24 + 6 unequal charges on the sphere S² with the long-range repulsion −r

30 classical particles lie on the unit sphere in ℝ³: 24 of kind A with charge q = 1 and 6 of kind B with charge q = 2. A pair at chord distance r has the energy qq′ times −r. Enclose the lowest total energy E₀.

Bounds are rounded outwards (lower ones down, upper ones up) after allowing for numerical error, which can move even a round value. Unless stated otherwise, gaps come from the printed bounds.

With t = x·y = 1 − r²/2, two unit charges have f(t) = −(2 − 2t)^(1/2). The zonal polynomials of S² are P₁ = t, P₂ = (3t² − 1)/2, P₃ = (5t³ − 3t)/2, P₄ = (35t⁴ − 30t² + 3)/8, … By the addition theorem, Σ_ij z_i z_j P_k(t_ij) ≥ 0 for any weights z.

First take z = q. Then any h = Σ c_k P_k ≤ f with c₁, c₂, … ≥ 0 gives E₀ ≥ [1296c₀ − 48h(1)]/2, as Σq = 36 and Σq² = 48. That is the Delsarte–Yudin problem for M = 27 equal particles. If their low multipoles vanished, a particle's partners would have Σ t^j = M⟨t^j⟩ − 1, with the uniform average ⟨t^j⟩, that is −1, 8, −1, 4.4, −1, 2.8571, … The best h of degree m touches f at the nodes t of their Gauss or Radau rule, with weights w, and proves 24 Σ w f. The table skips some m, and uses the unrounded t and w.
m | t (w) | f(t) | lower bound
1 | −1/26 (26) | −1.441 | −899.3
2 | −1 (6.47), 7/25 (19.53) | −2.000, −1.200 | −873.1
3 | −0.597 (12.88), 0.510 (13.12) | −1.787, −0.9900 | −864.22
4 | −1 (2.84), −0.327 (13.14), 0.612 (10.02) | −2.000, −1.629, −0.8805 | −861.82
5 | −0.789 (7.02), −0.062 (11.32), 0.684 (7.66) | −1.892, −1.457, −0.7948 | −860.750
8 | −1 (0.72), −0.802 (4.48), −0.355 (7.33), 0.226 (7.88), 0.741 (5.59) | −2.000, −1.899, −1.646, −1.244, −0.7198 | −860.274

A single h touches f at the same t for all pairs, whatever their charges. Instead give pairs of the kinds a and b their own h_ab = c_ab + Σ G_k[a, b] P_k ≤ f. If the matrices G_k are positive semidefinite, each multipole term T_k = ½ Σ_ij q_i q_j G_k[a_i, a_j] P_k(t_ij) is nonnegative, and E is a constant plus Σ_pairs qq′(f − h_ab) + Σ T_k. A certificate of degree 4, checked in interval arithmetic, is
h_AA = −1.34201 + 0.7818 P₁ + 0.1631 P₂ + 0.0579 P₃ + 0.0186 P₄
h_AB = −1.34261 + 0.7777 P₁ + 0.1581 P₂ + 0.0524 P₃ + 0.0146 P₄
h_BB = −1.34363 + 0.7737 P₁ + 0.1533 P₂ + 0.0475 P₃ + 0.0115 P₄
The G_k pass an exact positivity test, with determinants 6.1×10⁻⁵, 7.6×10⁻⁶, 4.5×10⁻⁶, 7.4×10⁻⁷. The constant is qq′c_ab for each pair, less ½q² Σ_k G_k[a, a] for each particle:
E₀ ≥ 276 × (−1.34201) + 288 × (−1.34261) + 60 × (−1.34363) − 12 × 1.0214 − 12 × 0.986 = −861.77304.

Semidefinite programs give the best certificates. The middle columns are the dual optimum's nearest shell with at least 0.05 partners, as t (partners), and are uncertified.
degree | A around A | A around B | B around B | lower bound | seconds
1 | −0.018 (23) | −0.049 (24) | −0.081 (5) | −899.3 | 0.08
2 | 0.308 (17.67) | 0.265 (17.21) | 0.22 (4.2) | −873.0 | 0.1
4 | 0.65 (9.77) | 0.587 (7.18) | 0.524 (3.25) | −861.75 | 0.2
6 | 0.767 (6.32) | 0.677 (4.06) | 0.598 (3.03) | −860.301 | 0.3
9 | 0.805 (5.01) | 0.71 (2.52) | 0.607 (3.56) | −860.0923 | 0.5
15 | 0.807 (4.9) | 0.708 (2.5) | 0.613 (3.46) | −860.0851 | 0.9
24 | 0.808 (4.88) | 0.709 (2.49) | 0.613 (3.46) | −860.0847 | 1.3

The best of 800 numerical descents (point group Cs) has its nearest pairs in these ranges (up to four in a row).
pairs | t (partners) | energy of all such pairs
A around A | 0.83 to 0.71 (4.42), 0.6 (0.08), 0.53 to 0.2 (6.08), 0.13 to −1 (12.42) | −366.1695
A around B | 0.73 to 0.64 (4), 0.35 to 0.19 (4.67), 0.11 to 0.02 (1.33), −0.06 to −0.51 (7.67) | −416.9724
B around B | 0.62 to 0.6 (2.33), 0.03 (0.67), −0.05 (0.33), −0.24 (0.67) | −76.9262
So −860.0847 ≤ E₀ ≤ −860.0681. Relative to the correlation energy (the 28.07 saved over random positions), the gap is 0.73% with a single h of degree 8, and with matrices 140% at degree 1, 46% at 2, 6.0% at 4, 0.83% at 6, 0.086% at 9, 0.061% at 15 and 0.059% at 24.

From unrounded values, the last gap comes from f − h on AA pairs (21%), f − h on AB pairs (13%), T₃ (8%), T₅ (8%) and other terms, each no larger (50% in all). In the degree-24 certificate, the top eigenvectors of G₁, G₂, …, times the charges, weight a B 1.99, 1.91, 1.77, 1.54, 1.2 times as much as an A, against the charge ratio 2.